11 + 2 unequal charges on the sphere S³ with the Coulomb repulsion 1/r

13 classical particles lie on the unit sphere in ℝ⁴: 11 of kind A with charge q = 1 and 2 of kind B with charge q = 2. A pair at chord distance r has the energy qq′ times 1/r. Enclose the lowest total energy E₀.

Bounds are rounded outwards (lower ones down, upper ones up). Unless stated otherwise, gaps come from the printed bounds.

With t = x·y = 1 − r²/2, two unit charges have f(t) = 1/(2 − 2t)^(1/2). The zonal polynomials of S³ are P₁ = t, P₂ = (4t² − 1)/3, P₃ = 2t³ − t, P₄ = (16t⁴ − 12t² + 1)/5, … By the addition theorem, Σ_ij z_i z_j P_k(t_ij) ≥ 0 for any weights z.

First take z = q. Then any h = Σ c_k P_k ≤ f with c₁, c₂, … ≥ 0 gives E₀ ≥ [225c₀ − 19h(1)]/2, as Σq = 15 and Σq² = 19. That is the Delsarte–Yudin problem for M = 225/19 ≈ 11.842 equal particles. If their low multipoles vanished, a particle's partners would have Σ t^j = M⟨t^j⟩ − 1, with the uniform average ⟨t^j⟩, that is −1, 1.9605, −1, 0.4803, … The best h of degree m touches f at the nodes t of their Gauss or Radau rule, with weights w, and proves 9.5 Σ w f. The table uses the unrounded t and w.
m | t (w) | f(t) | lower bound
1 | −0.092 (10.84) | 0.6766 | 69.68
2 | −1 (1.88), 0.098 (8.97) | 0.5000, 0.7444 | 72.31
3 | −0.653 (3.84), 0.215 (7.01) | 0.5499, 0.7980 | 73.157

A single h touches f at the same t for all pairs, whatever their charges. Instead give pairs of the kinds a and b their own h_ab = c_ab + Σ G_k[a, b] P_k ≤ f. If the matrices G_k are positive semidefinite, each multipole term T_k = ½ Σ_ij q_i q_j G_k[a_i, a_j] P_k(t_ij) is nonnegative, and E is a constant plus Σ_pairs qq′(f − h_ab) + Σ T_k. A certificate of degree 3, checked in interval arithmetic, is
h_AA = 0.78223 + 0.4571 P₁ + 0.2441 P₂ + 0.0903 P₃
h_AB = 0.76974 + 0.4124 P₁ + 0.1891 P₂ + 0.0522 P₃
h_BB = 0.75528 + 0.3721 P₁ + 0.1465 P₂ + 0.0302 P₃
The G_k pass an exact positivity test, with determinants 1.3×10⁻⁵, 1.8×10⁻⁶, 2.2×10⁻⁶. The constant is qq′c_ab for each pair, less ½q² Σ_k G_k[a, a] for each particle:
E₀ ≥ 55 × 0.78223 + 44 × 0.76974 + 4 × 0.75528 − 5.5 × 0.7915 − 4 × 0.5488 = 73.36388.

Semidefinite programs give the best certificates. The middle columns are the dual optimum's nearest shell with at least 0.05 partners, as t (partners), and are uncertified.
degree | A around A | A around B | B around B | lower bound | seconds
1 | −0.053 (10) | −0.129 (11) | −0.211 (1) | 69.74 | 0.1
2 | 0.16 (8.22) | 0.033 (9.08) | −0.11 (1) | 72.41 | 0.2
3 | 0.32 (5.67) | 0.098 (9.13) | −0.133 (0.08) | 73.365 | 0.2
4 | 0.306 (6.03) | 0.131 (7.59) | −0.074 (0.83) | 73.375 | 0.3
7 | 0.312 (5.99) | 0.122 (7.51) | −0.064 (0.96) | 73.380 | 0.5
14 | 0.312 (5.99) | 0.122 (7.51) | −0.064 (0.96) | 73.380 | 0.9

The best of 800 numerical descents has its nearest pairs in these ranges (up to four in a row).
pairs | t (partners) | energy of all such pairs
A around A | 0.43 to 0.21 (5.09), 0.1 (0.36), −0.05 (0.36), −0.24 (0.36) | 40.3973
A around B | 0.22 to 0.04 (8), −0.74 to −0.76 (3) | 30.5571
B around B | −0.25 (1) | 2.5274
So 73.380 ≤ E₀ ≤ 73.482. Relative to the correlation energy (the 13.95 saved over random positions), the gap is 2.3% with a single h of degree 3, and with matrices 27% at degree 1, 7.7% at 2, 0.84% at 3, 0.77% at 4, 0.73% at 7 and 0.73% at 14.

From unrounded values, the last gap comes from f − h on AA pairs (33%), T₇ (26%), T₄ (14%), f − h on AB pairs (11%) and other terms, each no larger (16% in all). In the degree-14 certificate, the top eigenvectors of G₁, G₂, …, times the charges, weight a B 1.79, 1.5, 0.98, −0.5 times as much as an A, against the charge ratio 2.